Bazley's bounds for two anyons with statistics parameter 2/3 in a trap, with inverse-quartic repulsion

Two anyons in a plane gain the phase exp(iπα), α = 2/3, on exchange, and their wavefunction vanishes at contact. They have H = ½(p₁² + p₂² + r₁² + r₂²) + V in oscillator units, with V = 20/r⁴ at distance r. E is the second level with relative angular momentum α and an unexcited centre of mass.

Bounds are rounded outwards (lower ones down, upper ones up). Gaps come from the printed numbers.

Write the state as f(r) times the free r^(2/3) exp(−r²/4). On f, H = 8/3 + K + V, and means ⟨…⟩ have the weight r^(7/3) exp(−r²/2). Here Krᵏ = k rᵏ − k(k + 4/3) rᵏ⁻², so Kr² = −20/3 + 2r². ⟨Krᵏ⟩ = 0 gives ⟨r²⟩ = 10/3, ⟨r⁴⟩ = 160/9, ⟨r⁶⟩ = 3520/27 and ⟨r⁸⟩ = 98560/81.

K has eigenfunctions f₀ = 1 and f₁ = 1 − (3/10)r², at 0 and 2, and ⟨f₁²⟩ = ⟨1 − (3/5)r² + (9/100)r⁴⟩ = 1 − 2 + 8/5 = 3/5. If P projects on the first n, Schwarz's inequality gives Bazley's V ≥ P(PV⁻¹P)⁻¹P. K plus this smaller operator is an n × n matrix with all other levels untouched, so its levels are lower bounds. V⁻¹ = r⁴/20 needs
⟨f₀|r⁴|f₀⟩ = ⟨r⁴⟩ = 160/9
⟨f₀|r⁴|f₁⟩ = ⟨r⁴ − (3/10)r⁶⟩ = 160/9 − 352/9 = −64/3
⟨f₁|r⁴|f₁⟩ = ⟨r⁴ − (3/5)r⁶ + (9/100)r⁸⟩ = 160/9 − 704/9 + 4928/45 = 736/15.
Normalized, V⁻¹ ≈ [[0.8889, −1.377], [−1.377, 4.089]], which is inverted before rounding.
For n = 2, inverting and adding K gives [[2.3523, 0.7922], [0.7922, 2.5114]], with second eigenvalue 2.43185 + √(0.07955² + 0.7922²) ≈ 3.228 < 4, so E − 8/3 ≥ 3.228.

Against the weight's r^(7/3), ⟨r⁻⁴⟩ diverges, so first-order theory gives no upper bound. Here are the bounds on E − 8/3, with gaps relative to V's shift of this level, about 1.93.
n | lower | below the final upper bound
2 | 3.228 | 36%
3 | 3.866 | 3.3%
4 | 3.866 | 3.3%
8 | 3.902 | 1.4%
16 | 3.9273 | 0.080%
32 | 3.928786 | 0.0031%
The last step divides the gap by 0.080/0.0031 ≈ 26. Inner projections and Rayleigh–Ritz on 24 powers of r, odd ones included and the trial ones starting at r (0.22 s), give 3.92884592 ≤ E − 8/3 ≤ 3.92884615. Altogether 6.59551258 ≤ E ≤ 6.59551282.